# A lower bound from local energies: one N–F σ bond and two lone pairs of nitryl fluoride with the three bonds at N each 8° out of plane

Nitryl fluoride (FNO₂, SMILES F[N+](=O)[O-], with its heavy atoms numbered from the left), with the three bonds at N each 8° out of plane. Bond lengths in Å: F–N 1.54. We keep 6 electrons in 4 atom-centred combinations of RHF/cc-pVDZ orbitals, and freeze the other 26. They are 1 = sp(F→N), 2 = sp(N→F), 3 = p(O3), 4 = p(O4). Only the Coulomb integrals (pp|qq) are kept, and the mean field of the others is included in h. Off-diagonal elements of h that are smaller than 30 millihartree are dropped.

H = Σ h_pq E_pq + ½ Σ (pq|rs) (E_pq E_rs − δ_qr E_ps), where E_pq = a†_p↑ a_q↑ + a†_p↓ a_q↓. It is defined by these rounded integrals, in units of 5 millihartree, with h_pq = h_qp and (pq|rs) = (qp|rs) = (rs|pq). Any others are zero.
h11 = −520, h22 = −583, h33 = −505, h44 = −505, h12 = −58, h23 = 34, h24 = 34
(11|11) = 195, (11|22) = 92, (11|33) = 53, (11|44) = 53, (22|22) = 175, (22|33) = 80, (22|44) = 80, (33|33) = 163, (33|44) = 50, (44|44) = 163

Proved bounds are rounded outwards, and the gaps between them come from the printed numbers. Means, estimates and other approximate numbers below are rounded one at a time, so a list of them can miss its exact total in the last digit, and one that shows as zero may just be small. The bounds and gains that are used to compare choices come from unrounded coefficients, so a proof with rounded ones can differ from them. Choices that are combined are tuned again together, so their gains do not simply add.

The aim is to bound the lowest energy E with three up and three down electrons from below, using only a guess at the sizes of the ground state's amplitudes.

## A trial state

For an upper bound use a Gutzwiller state ψ. Start from the determinant with these molecular orbitals, given as unnormalized combinations of orbitals 1 to 4:
two electrons in each of (2, 1, 0, 0), (1, −2, 10, 0) and (1, −2, 0, 10)
Expand it in occupations of the original orbitals, and multiply each term by g_p for every doubly occupied p, with g = (0.5, 0.9, 0.6, 0.6).
Let z1 be the number of electrons in orbital 1 minus one, m1 its up electrons minus its down electrons, and so on. Summing exactly over the determinants of ψ gives, after rounding,
⟨z⟩ ≈ (0.34, −0.04, 0.85, 0.85)
⟨z²⟩ ≈ (0.43, 0.40, 0.85, 0.85)
The off-diagonal elements of h contribute −144.186 to its energy and the rest of H −1943.417, both rounded up, so E ≤ −2087.60.

## One square for each pair of determinants

Choose any positive number u_I for each determinant I. If H connects I and J by the element t, take the vector v = u_J |I⟩ ± u_I |J⟩, with the sign of t. The nonnegative operator |t| v v†/(u_I u_J) has that same element, and has |t| u_J/u_I and |t| u_I/u_J on its diagonal. Subtracting one of these for every such pair leaves a diagonal operator, with the values
e_I = H_II − Σ_J |H_IJ| u_J/u_I, summed over J ≠ I.
So E is at least the lowest of these local energies, which is Barta's inequality. The off-diagonal elements of H are the h_pq, for an electron that moves between p and q. Measure the local energies from −1973, the lowest H_II, and write a determinant by what each orbital holds.

Taking every u = 1 gives Gershgorin's bound.

The lowest local energies are those of these determinants, and of any with the same sum:
|↑↓22⟩: 0 − 2·58 − 2·34 = −184
|2↑2↓⟩: 35 − 3·34 − 58 = −125
|2022⟩: 58 − 4·34 − 2·58 = −194
So E ≥ −1973 − 194 = −2167. The mean local energy, weighted by u², is about −64.00.
That mean is the energy of u itself when the signs are ignored, so no choice of u can give a bound above it.

## Improving the guess

Raising u for a determinant raises its own local energy and lowers its neighbours'. So u should grow where the local energy is lowest. Take u to be a product of factors g^f, like a Jastrow factor, where each f is a simple function of the occupations. These are the families to try:
- each orbital's charge: z1, z2, z3, z4
- Gutzwiller factors: z1², z2², z3², z4²
- spins across the strong hops: m1 m2, m2 m3, m2 m4
- charges across the strong hops: z1 z2, z2 z3, z2 z4
- both ends of a strong hop charged: z1² z2², z2² z3², z2² z4²
- other pairs of charges: z1 z3, z1 z4, z3 z4
A family is promising if it accounts for much of the variation in the local energy. So each round shows the share of its variance, weighted by u², that a least-squares fit gains from the family. But the bound depends only on the lowest local energies, so a family helps only if it tells those determinants from their neighbours. The last column is the lowest local energy with that family added, when all the g are tuned to make it highest (computed, not proved). We take the best by that column, for up to four rounds. After each choice we tune the g with a preference for values near 1, round them, and then adjust them in steps of 0.01 to raise the bound. That preference, as well as the rounding, can leave the bound below the value in the table.

## Round 1

| family | share of the variance | lowest local energy |
| --- | --- | --- |
| each orbital's charge | 76% | −139.9 |
| Gutzwiller factors | 54% | −138.6 |
| spins across the strong hops | 46% | −171.6 |
| charges across the strong hops | 53% | −147.6 |
| both ends of a strong hop charged | 44% | −170.7 |
| other pairs of charges | 85% | −146.9 |

Take Gutzwiller factors. Tuning, rounding and adjusting the g gives
u = 1.18^(z1²) · 0.82^(z2²) · 2.14^(z3²) · 2.14^(z4²)

The lowest local energies are those of these determinants, and of any with the same sum, where the ratios are shown rounded:
|↑↓22⟩: 0 − 116·0.9676 − 68·0.3832 ≈ −138.30
|↑22↓⟩: 33 − 34·2.610 − 58·1.439 ≈ −139.20
|2022⟩: 58 − 116·1.03348 − 136·0.56987 ≈ −139.39
So E ≥ −1973 − 139.39 = −2112.39. The mean local energy, weighted by u², is about −49.02.

## Round 2

| family | share of the variance | lowest local energy |
| --- | --- | --- |
| each orbital's charge | 47% | −115.1 |
| spins across the strong hops | 0% | −138.1 |
| charges across the strong hops | 47% | −117.4 |
| both ends of a strong hop charged | 0% | −138.1 |
| other pairs of charges | 46% | −117.7 |

Take each orbital's charge. Tuning, rounding and adjusting the g gives
u = 0.73^(z1²) · 0.96^(z2²) · 0.74^(z3²) · 0.74^(z4²) · 0.75^(z1) · 0.51^(z2) · 1.62^(z3) · 1.62^(z4)

The lowest local energies are those of these determinants, and of any with the same sum, where the ratios are shown rounded:
|↑↓22⟩: 0 − 58·1.03059 − 68·0.40841 − 58·0.47654 ≈ −115.19
|↑22↓⟩: 33 − 34·2.449 − 58·1.118 ≈ −115.11
|0222⟩: 128 − 116·2.09844 ≈ −115.42
So E ≥ −1973 − 115.42 = −2088.42. The mean local energy, weighted by u², is about −114.72.

## Round 3

| family | share of the variance | lowest local energy |
| --- | --- | --- |
| spins across the strong hops | 82% | −114.8 |
| charges across the strong hops | 82% | −114.8 |
| both ends of a strong hop charged | 82% | −114.8 |
| other pairs of charges | 82% | −114.8 |

None of these beats the previous table's best by more than 2 millihartree, so stop.

## Where the slack is

The bound is about 0.82 below the upper bound. In ψ the squares account for 0.21 of that, and local energies above the lowest for 0.61. A perfect u would make all the local energies equal, and give about −2087.77 (computed, not proved), which is the lowest energy if every off-diagonal element of H is made negative. That is E itself, to these digits, so the fermions' signs cost nothing here.

## Result

So −2088.42 ≤ E ≤ −2087.60 is proved for this Hamiltonian. The window is 0.82 wide (about 4.1 millihartree). Diagonalizing in floating point gives E ≈ −2087.77, which isn't part of the proof.

# The same method for one N–F σ bond and two lone pairs of nitryl fluoride with the three bonds at N each 32° out of plane

Nitryl fluoride (FNO₂, SMILES F[N+](=O)[O-], with its heavy atoms numbered from the left), with the three bonds at N each 32° out of plane. Bond lengths in Å: F–N 1.54. We keep 6 electrons in 4 atom-centred combinations of RHF/cc-pVDZ orbitals, and freeze the other 26. They are 1 = p(F→N), 2 = sp(N→F), 3 = p(O3), 4 = p(O4). Only the Coulomb integrals (pp|qq) are kept, and the mean field of the others is included in h. Off-diagonal elements of h that are smaller than 30 millihartree are dropped.

H = Σ h_pq E_pq + ½ Σ (pq|rs) (E_pq E_rs − δ_qr E_ps), where E_pq = a†_p↑ a_q↑ + a†_p↓ a_q↓. It is defined by these rounded integrals, in units of 5 millihartree, with h_pq = h_qp and (pq|rs) = (qp|rs) = (rs|pq). Any others are zero.
h11 = −514, h22 = −564, h33 = −529, h44 = −529, h12 = −52, h23 = 31, h24 = 31, h34 = −8
(11|11) = 172, (11|22) = 88, (11|33) = 61, (11|44) = 61, (22|22) = 169, (22|33) = 81, (22|44) = 81, (33|33) = 162, (33|44) = 58, (44|44) = 162

The aim is to bound the lowest energy E with three up and three down electrons from below, using only a guess at the sizes of the ground state's amplitudes.

## A trial state

For an upper bound use a Gutzwiller state ψ. Start from the determinant with these molecular orbitals, given as unnormalized combinations of orbitals 1 to 4:
two electrons in each of (20, 11, 0, 0), (2, −3, 20, 0) and (2, −3, 0, 20)
Expand it in occupations of the original orbitals, and multiply each term by g_p for every doubly occupied p, with g = (0.55, 0.9, 0.6, 0.6).
Summing exactly over the determinants of ψ gives, after rounding,
⟨z⟩ ≈ (0.30, −0.08, 0.89, 0.89)
⟨z²⟩ ≈ (0.42, 0.40, 0.89, 0.89)
The off-diagonal elements of h contribute −126.86 to its energy and the rest of H −1953.02, both rounded up, so E ≤ −2079.88.

## One square for each pair of determinants

The off-diagonal elements of H are the h_pq, for an electron that moves between p and q. Measure the local energies from −1982, the lowest H_II, and write a determinant by what each orbital holds.

Taking every u = 1 gives Gershgorin's bound.

The lowest local energies are those of these determinants, and of any with the same sum:
|↑↓22⟩: 0 − 2·52 − 2·31 = −166
|2↑2↓⟩: 38 − 3·31 − 52 − 8 = −115
|2022⟩: 54 − 4·31 − 2·52 = −174
So E ≥ −1982 − 174 = −2156. The mean local energy, weighted by u², is about −56.19.

## Improving the guess

Take u to be a product of factors g^f, like a Jastrow factor, where each f is a simple function of the occupations. These are the families to try:
- each orbital's charge: z1, z2, z3, z4
- Gutzwiller factors: z1², z2², z3², z4²
- spins across the strong hops: m1 m2, m2 m3, m2 m4
- charges across the strong hops: z1 z2, z2 z3, z2 z4
- both ends of a strong hop charged: z1² z2², z2² z3², z2² z4²
- other pairs of charges: z1 z3, z1 z4, z3 z4
- other coupled spins: m3 m4
The last column is the lowest local energy with that family added, when all the g are tuned to make it highest (computed, not proved).

## Round 1

| family | share of the variance | lowest local energy |
| --- | --- | --- |
| each orbital's charge | 77% | −126.4 |
| Gutzwiller factors | 55% | −126.5 |
| spins across the strong hops | 48% | −154.8 |
| charges across the strong hops | 54% | −133.5 |
| both ends of a strong hop charged | 43% | −153.9 |
| other pairs of charges | 85% | −133.1 |
| other coupled spins | 8% | −174.0 |

Take each orbital's charge. Tuning, rounding and adjusting the g gives
u = 0.65^(z1) · 0.57^(z2) · 1.64^(z3) · 1.64^(z4)

The lowest local energies are those of these determinants, and of any with the same sum, where the ratios are shown rounded:
|↑↓22⟩: 0 − 52·1.14035 − 52·0.87692 − 62·0.34756 ≈ −126.45
|2↑2↓⟩: 38 − 31·2.8772 − 52·0.8769 − 62·0.3476 − 8·1.0000 ≈ −126.34
|↑22↓⟩: 45 − 31·2.8772 − 52·1.1404 − 8·1.0000 ≈ −111.49
So E ≥ −1982 − 126.45 = −2108.45. The mean local energy, weighted by u², is about −95.23.

## Round 2

| family | share of the variance | lowest local energy |
| --- | --- | --- |
| Gutzwiller factors | 81% | −102.9 |
| spins across the strong hops | 67% | −107.3 |
| charges across the strong hops | 67% | −107.3 |
| both ends of a strong hop charged | 77% | −110.1 |
| other pairs of charges | 2% | −123.1 |
| other coupled spins | 0% | −126.2 |

Take Gutzwiller factors. Tuning, rounding and adjusting the g gives
u = 0.75^(z1) · 0.52^(z2) · 1.61^(z3) · 1.61^(z4) · 0.76^(z1²) · 0.94^(z2²) · 0.77^(z3²) · 0.77^(z4²)

The lowest local energies are those of these determinants, and of any with the same sum, where the ratios are shown rounded:
|↑↓22⟩: 0 − 52·1.0304 − 52·0.4953 − 62·0.3943 ≈ −103.78
|2↑2↓⟩: 38 − 31·2.2410 − 52·0.8575 − 31·0.3943 − 8·1.0000 − 31·0.2338 ≈ −103.53
|2022⟩: 54 − 104·0.97051 − 124·0.44623 ≈ −102.27
So E ≥ −1982 − 103.79 = −2085.79. The mean local energy, weighted by u², is about −102.63.

## Round 3

| family | share of the variance | lowest local energy |
| --- | --- | --- |
| spins across the strong hops | 65% | −102.7 |
| charges across the strong hops | 65% | −102.7 |
| both ends of a strong hop charged | 65% | −102.7 |
| other pairs of charges | 65% | −102.7 |
| other coupled spins | 65% | −102.7 |

None of these beats the previous table's best by more than 2 millihartree, so stop.

## Where the slack is

The bound is about 5.91 below the upper bound. In ψ the squares account for 4.94 of that, and local energies above the lowest for 0.96. Rounding accounts for the remaining 0.01. A perfect u would make all the local energies equal, and give about −2084.68 (computed, not proved), which is the lowest energy if every off-diagonal element of H is made negative. The rest of the way to E is the price of ignoring the signs, which can't all be favourable around every loop of moves.

## Result

So −2085.79 ≤ E ≤ −2079.88 is proved for this Hamiltonian. The window is 5.91 wide (about 30 millihartree). Diagonalizing in floating point gives E ≈ −2080.07, which isn't part of the proof.